30 spins with all-to-all anisotropic exchange: bounds from sums of squares

30 spins ½ in a fully symmetric state have ferromagnetic couplings along x and ferromagnetic ones along y, in a field (30, 0, 150). On the 31 states of S = 15, with [S_x, S_y] = iS_z,
H = −3 S_x² − S_y² − 30 S_x − 150 S_z.
Bound the lowest eigenvalue E.

Bounds are rounded outwards (lower ones down, upper ones up). Gaps and percentages come from the printed numbers, unless stated otherwise.

A coherent state along the unit vector n has ⟨S_x²⟩ = 217.5 n_x² + 7.5, so ⟨H⟩ = −652.5 n_x² − 217.5 n_y² − 450 n_x − 2250 n_z − 30. At n = (0.394, 0, √0.844764), E ≤ −2376.58. At the unrounded minimum the curvatures of ⟨H⟩/S are 89.68 and 134.2, so harmonic fluctuations would lower its −2376.590 by (√134.2 − √89.68)²/4, to −2377.708 (uncertified). With m the projection on the unrounded best n, the states m = 14 and 13 lie 112 and 226 above m = 15, and |⟨15|H|13⟩| ≈ 16.0. Mixing m ≥ 13 gives E ≤ −2377.718 and m ≥ 11 gives E ≤ −2377.742.

Berezin–Lieb. H is an integral over coherent-state projectors, which resolve the identity, of a function found by S_x → 16 n_x and S_x² → 16·16.5 n_x² − 8. So E is at least that function's minimum on the sphere. The function is −792 n_x² − 264 n_y² − 480 n_x − 2400 n_z + 32. Adding 1335.84 (n² − 1) and completing squares, E ≥ 32 − 1335.84 − 240²/543.84 − 1200²/1335.84 ≥ −2487.73.

Real squares. Adding 5.32 times the Casimir S_x² + S_y² + S_z² = 240 gives H + 1276.8 = 2.32 S_x² + 4.32 S_y² + 5.32 S_z² − 30 S_x − 150 S_z. Completing each square, E ≥ −1276.8 − 15²/2.32 − 75²/5.32 ≥ −2431.12. Equality would need the sharp values S_x ≈ 6.47, S_y = 0 and S_z ≈ 14.1, against ΔS_x ΔS_y ≥ |⟨S_z⟩|/2 ≈ 7.05.

Complex squares are positive too, and bring in the commutators:
A = 2.34 S_x + 2.682 iS_y − 13.7, A†A = 5.4756 S_x² + 7.193124 S_y² − 64.116 S_x − 6.27588 S_z + 187.69,
B = 5.34 S_z − 2.6 iS_y − 73.659, B†B = 6.76 S_y² + 28.5156 S_z² − 13.884 S_x − 786.67812 S_z + 5425.648281.
With 5.34 times the Casimir,
H + 1281.6 = 2.34 S_x² + 4.34 S_y² + 5.34 S_z² − 30 S_x − 150 S_z = A†A/2.34 + B†B/5.34 + r S_y² − 13.7²/2.34 − 73.659²/5.34,
where r = 4.34 − 2.682²/2.34 − 2.6²/5.34 ≈ 9.8×10⁻⁵ > 0. So E ≥ −1281.6 − 13.7²/2.34 − 73.659²/5.34 ≥ −2377.85.

Diagonalization gives E ≤ −2377.74291, which is about 1.15 below the best coherent state's −2376.590. Gaps are shares of that 1.15. The ground state's unrounded moments give ⟨A†A/2.34⟩ ≈ 0.030, ⟨B†B/5.34⟩ ≈ 0.075 and ⟨r S_y²⟩ ≈ 0.00060. The harmonic estimate is too high by 3.0%. The best sums of squares of polynomials of degree d in the spin give these bounds, beside the (uncertified) moments of their dual solutions. Each row has its own certificate, which isn't printed, so d = 1 can beat the rounded squares above.
d | operators | E ≥ | gap | ⟨S_x²⟩ | ⟨S_y²⟩ | ⟨S_z²⟩ | ⟨S_x⟩ | ⟨S_z⟩ | time
1 | 4 | −2377.84777 | 9.1% | 42.22 | 6.02 | 191.77 | 5.86 | 13.80 | 20 ms
2 | 9 | −2377.74292 | 0.00087% | 42.14 | 6.13 | 191.73 | 5.86 | 13.80 | 60 ms
exact | – | −2377.74292 | – | 42.14 | 6.13 | 191.73 | 5.86 | 13.80 | –

For other spins, with the linear terms multiplied by S/15, the energy, that scale and each method's gap are below. The row S = 15 uses the figures above, and the others unrounded ones.
S | E ≤ | scale | Berezin–Lieb | real squares | d = 1 | d = 2
7/2 | −134.43 | 0.250 | 10344% | 4670% | 49% | ≤0.01%
15/2 | −601.36 | 0.568 | 9673% | 4599% | 20% | ≤0.01%
15 | −2377.74 | 1.15 | 9564% | 4641% | 9.1% | 0.00087%
30 | −9455.75 | 2.32 | 9512% | 4662% | 4.4% | ≤0.01%
60 | −37712.84 | 4.64 | 9508% | 4682% | 2.2% | ≤0.01%